A two-dimensional exciton on an ionized acceptor in a trap: a moment bootstrap for the energy, and which identities to add

Particles 1 and 2 move in the xy plane with masses 1 and 1 and charges −1 and 1, around a fixed particle 3 of charge −1. The distances of 1 and 2 from 3 are a and b, and from each other u. Throughout, ∇² stands for Σ∇ᵢ²/mᵢ and ∇f·∇g for Σ∇ᵢf·∇ᵢg/mᵢ, summed over the moving particles. Harmonic traps of frequencies 2 and 0.6 pull 1 and 2 towards 3. E is the ground-state energy. In units with ħ = 1, in which the Coulomb energy of unit charges at unit distance is 1,
  H = −∇²/2 + V, with V = 1/a − 1/b − 1/u + 2a² + 9b²/50.
A large variational calculation gives E ≈ 0.12656 (computed). The task is to prove a lower bound without a basis set.

The configurations are |a − b| ≤ u ≤ a + b. The cosines of the triangle's angles at 1, 2 and 3 are c₁ = (a² + u² − b²)/(2au), c₂ = (b² + u² − a²)/(2bu) and c = (a² + b² − u²)/(2ab). The lowest state is unique and has no nodes, so it is a function of a, b and u. With Δ = ∇²,
  |∇a|² = 1, |∇b|² = 1, |∇u|² = 2, ∇a·∇b = 0, ∇a·∇u = c₁, ∇b·∇u = c₂, Δa = 1/a, Δb = 1/b, Δu = 2/u.

Let ψ be the lowest state, ⟨X⟩ the mean of X with weight |ψ|², and g = ∇ ln ψ. For any function f, ⟨f(H − E)⟩ = 0, which after integrating by parts reads
  ⟨f|g|²/2 + f(V − E) − Δf/4⟩ = 0.
For any vector field Y, integrating by parts gives
  ⟨Y·g + div Y/2⟩ = 0,
where div(h∇v) = ∇h·∇v + hΔv. Here Y and ∇f must stay bounded near the charges, have no jumps, and grow at most like a power, so that no boundary term is left. The bootstrap keeps a few of these identities, forgets that they come from a wave function, and allows any probability distribution of the configuration and of g that satisfies them. The bound is the lowest energy of any allowed distribution. An identity that this distribution already satisfies can't improve it alone. One that it violates may not either, if other distributions tie with it. To prove a bound, add the identities with multipliers, so that f and Y become sums, and κ multiplies the virial theorem, ⟨|g|²/2 − V′/2⟩ = 0, where V′ is the derivative of V with respect to a dilation, which multiplies each term by its degree in length. Completing the square in g gives
  ⟨f(V − E) − κV′/2 − Δf/4 + div Y/2 − |Y|²/(2(f + κ))⟩ ≤ 0, provided that f ≥ 0 and f + κ ≥ 0.
So if the function in these brackets is nowhere negative with E₀ in place of E, then (E − E₀)⟨f⟩ ≥ 0, and E ≥ E₀. “Proved” means that this was verified rigorously for all configurations by Bernstein subdivision. Proved bounds are rounded down, and the gaps and their percentages come from the bounds and E as printed. Limits are for ε → 0⁺, and a vanishing probability can still add to a mean that is large there. The distributions are rounded, so they meet even the kept identities only to within about 3% of their terms.

Each round scans a list of 29 simple identities for single additions, taking each f with its matching Y. It also looks for groups, by adding all the identities up to some degree and, if they gain, dropping the least useful in turn. It sets aside additions that gain too little, are numerically doubtful, or would bring more than 8 new identities or 20 in all. Of the rest it keeps the one with the largest estimate of ln(old gap/new gap)/(n + 1), even if another has a better bound. Here n is the number of identities added, and the gap is to the computed E. Any other additions shown are picked afterwards, and only if their bounds are worse and don't nearly tie. The tests on the distributions also come afterwards, and play no part in the choice.

Start with (1), (2), (3) and (4):
  (1) f = 1: ⟨|g|²⟩/2 + ⟨1/a⟩ − ⟨1/b⟩ − ⟨1/u⟩ + 2⟨a²⟩ + 9⟨b²⟩/50 − E = 0.
  (2) Y = ∇a: ⟨∇a·g⟩ + ⟨1/a⟩/2 = 0.
  (3) Y = ∇b: ⟨∇b·g⟩ + ⟨1/b⟩/2 = 0.
  (4) Y = ∇u: ⟨∇u·g⟩ + ⟨1/u⟩ = 0.
With f = 1 and Y = −0.04∇a + 2∇b + ∇u, E ≥ −2.7 is proved, which leaves a gap of 2.8 to the computed E.
The allowed distribution with the lowest energy is about this one (computed), which no wave function has:
  probability 0.916 at a = 0.626, b = 0.156, u = 0.782 (in line on opposite sides of 3), with g = 0.04∇a − 2∇b − ∇u
  probability 0.084 at a = 0.6, b = 0.63, u = 0.03 (in line on the same side of 3), with g = 0.04∇a − 2∇b − ∇u

Round 1. Some of the candidate identities, tested on this distribution with E = −2.7:
  (5) The virial theorem, from ⟨[H, G]⟩ = 0 for the generator G of dilations: ⟨|g|²⟩/2 + ⟨1/a⟩/2 − ⟨1/b⟩/2 − ⟨1/u⟩/2 − 2⟨a²⟩ − 9⟨b²⟩/50 = 0.
    Here the left side is 4.97 + 0.80 − 3.00 − 1.99 − 0.78 − 0.01 ≈ −0.01.
  (6) f = b: ⟨b|g|²⟩/2 − ⟨1/b⟩/4 − 1 + ⟨b/a⟩ − ⟨b/u⟩ + 2⟨a²b⟩ + 9⟨b³⟩/50 − E⟨b⟩ = 0.
    Here the left side is 0.98 − 1.50 − 1.00 + 0.32 − 1.95 + 0.15 + 0.004 + 0.53 ≈ −2.47.
  (7) Y = b∇a: ⟨b∇a·g⟩ + ⟨b/a⟩/2 = 0.
    Here the left side is −0.082 + 0.158 ≈ 0.076.
  (8) Y = b∇b: ⟨b∇b·g⟩ + 1 = 0.
    Here the left side is −0.59 + 1.00 ≈ 0.41.
  (9) Y = b∇u: ⟨b∇u·g⟩ + ⟨b/u⟩ + ⟨c₂⟩/2 = 0.
    Here the left side is −0.78 + 1.95 + 0.50 ≈ 1.67.
  (10) f = u: ⟨u|g|²⟩/2 − ⟨1/u⟩/2 − 1 + ⟨u/a⟩ − ⟨u/b⟩ + 2⟨a²u⟩ + 9⟨b²u⟩/50 − E⟨u⟩ = 0.
    Here the left side is 3.57 − 1.99 − 1.00 + 1.15 − 4.60 + 0.56 + 0.003 + 1.94 ≈ −0.37.
  (11) Y = u∇b: ⟨u∇b·g⟩ + ⟨u/b⟩/2 + ⟨c₂⟩/2 = 0.
    Here the left side is −2.16 + 2.30 + 0.50 ≈ 0.64.
  (12) Y = a∇b: ⟨a∇b·g⟩ + ⟨a/b⟩/2 = 0.
    Here the left side is −1.87 + 1.88 ≈ 0.01.
  (13) Y = u∇u: ⟨u∇u·g⟩ + 2 = 0.
    Here the left side is −2.85 + 2.00 ≈ −0.85.
Adding identities to those kept so far would give (computed):
  (5): no gain (meaning under about 1% of what is left to gain)
  (6), (7), (8) and (9): no gain
  (10), (11), (12) and (13): E ≥ −1.54
  (8): no gain
Keep (10), (11), (12) and (13). Leaving one of them out would give, for example (computed):
  (10), (11) and (12) alone: E ≥ −1.76
  (10), (11) and (13) alone: E ≥ −2.14
With f = 1 + 0.4u and Y = 0.5∇a + (2 − 1.2a + 2u)∇b + (1.21 − 0.6u)∇u, E ≥ −1.57 is proved, which leaves a gap of 1.7.
The allowed distribution with the lowest energy is about this one (computed), which no wave function has:
  probability 0.922 at a = 0.528, b = 0.417, u = 0.703 (95° apart as seen from 3), with g = −0.39∇a − 2.16∇b − 0.62∇u
  probability 0.061 at a = 0.64, b = 0.6, u = 0.04 (in line on the same side of 3), with g = −0.492∇a − 1.29∇b − 1.17∇u
  probability 0.017 at a = 0.5, b = 1, u = 1.5 (in line on opposite sides of 3), with g = −0.31∇a − 2.75∇b − 0.19∇u
  probability 1.4ε at a = 0.7 + ε, b = ε, u = 0.7 (particle 2 at 3, in line on the same side of 3), with g = −0.39∇a − 2∇b − 0.617∇u
  probability 1.2ε at a = 0.3 + ε, b = ε, u = 0.3 (particle 2 at 3, in line on the same side of 3), with g = −0.45∇a − 2∇b − 0.92∇u

Round 2. Some of the candidate identities, tested on this distribution with E = −1.57:
  (5) as above.
    Here the left side is 3.74 + 0.94 − 2.46 − 1.42 − 0.57 − 0.04 ≈ 0.19.
  (14) Y = u∇a: ⟨u∇a·g⟩ + ⟨u/a⟩/2 + ⟨c₁⟩/2 = 0.
    Here the left side is −0.594 + 0.641 + 0.411 ≈ 0.458.
  (15) Y = au∇a: ⟨au∇a·g⟩ + ⟨u⟩ + ⟨ac₁⟩/2 = 0.
    Here the left side is −0.314 + 0.676 + 0.220 ≈ 0.582.
Adding identities to those kept so far would give (computed):
  (5): no gain
  (14): E ≥ −1.40
  (15): E ≥ −1.18
Keep (15). With f = 1 + u and Y = (0.4 + 2au)∇a + (2 − 1.7a + 3.7u)∇b + (1.66 − 0.3u)∇u, E ≥ −1.21 is proved, which leaves a gap of 1.3.

Round 3. Some of the candidate identities:
  (16) f = u²: ⟨u²|g|²⟩/2 − 2 + ⟨u²/a⟩ − ⟨u²/b⟩ − ⟨u⟩ + 2⟨a²u²⟩ + 9⟨b²u²⟩/50 − E⟨u²⟩ = 0.
  (17) Y = au∇b: ⟨au∇b·g⟩ + ⟨au/b⟩/2 + ⟨ac₂⟩/2 = 0.
  (18) f = ab: ⟨ab|g|²⟩/2 − ⟨a/b⟩/4 − ⟨b/a⟩/4 − ⟨a⟩ − ⟨ab/u⟩ + ⟨b⟩ + 2⟨a³b⟩ + 9⟨ab³⟩/50 − E⟨ab⟩ = 0.
  (19) Y = ab∇a: ⟨ab∇a·g⟩ + ⟨b⟩ = 0.
  (20) Y = ab∇u: ⟨ab∇u·g⟩ + ⟨ab/u⟩ + ⟨ac₂⟩/2 + ⟨bc₁⟩/2 = 0.
  (21) Y = a∇u: ⟨a∇u·g⟩ + ⟨a/u⟩ + ⟨c₁⟩/2 = 0.
Adding identities to those kept so far would give (computed):
  (7): no gain
  (5), (8), (14), (16), (17), (18), (19) and (20): E ≥ −0.29
  (21): E ≥ −1.15
  (5): E ≥ −1.12
Keep (5), (8), (14), (16), (17), (18), (19) and (20). Leaving one of them out would give, for example (computed):
  (8), (14), (16), (17), (18), (19) and (20) alone: E ≥ −0.47
  (5), (8), (14), (16), (17), (18) and (20) alone: E ≥ −0.70
With f = 1 + 1.13u + 2.1ab + 0.4u², Y = (−0.4 − 3u + 6ab + 6au)∇a + (2.96 − 1.2a + 2.5b + 4.34u + au)∇b + (2.02 + 0.02u + 2.3ab)∇u and κ = 0.9, E ≥ −0.31 is proved, which leaves a gap of 0.44.

Round 4. Some of the candidate identities:
  (22) f = au: ⟨au|g|²⟩/2 − ⟨a/u⟩/2 − ⟨u/a⟩/4 − ⟨a⟩ − ⟨au/b⟩ + ⟨u⟩ − ⟨c₁⟩/2 + 2⟨a³u⟩ + 9⟨ab²u⟩/50 − E⟨au⟩ = 0.
Adding identities to those kept so far would give (computed):
  (7): E ≥ −0.28
  (6), (9) and (22): E ≥ −0.20
  (9): no gain
Keep (6), (9) and (22). Leaving one of them out would give, for example (computed):
  (6) and (22) alone: E ≥ −0.24
  (6) and (9) alone: E ≥ −0.24
With f = 1 + 3.3b + 3.35u + 4.9ab + 1.4au + 1.2u², Y = (−1.54 − 11.7u + 17ab + 22au)∇a + (7.31 − 2a + 12b + 9.7u + 6au)∇b + (4.25 + 4b + 1.63u + 5ab)∇u and κ = 3, E ≥ −0.21 is proved, which leaves a gap of 0.34.

With 20 identities, the gap is 12% of the first one.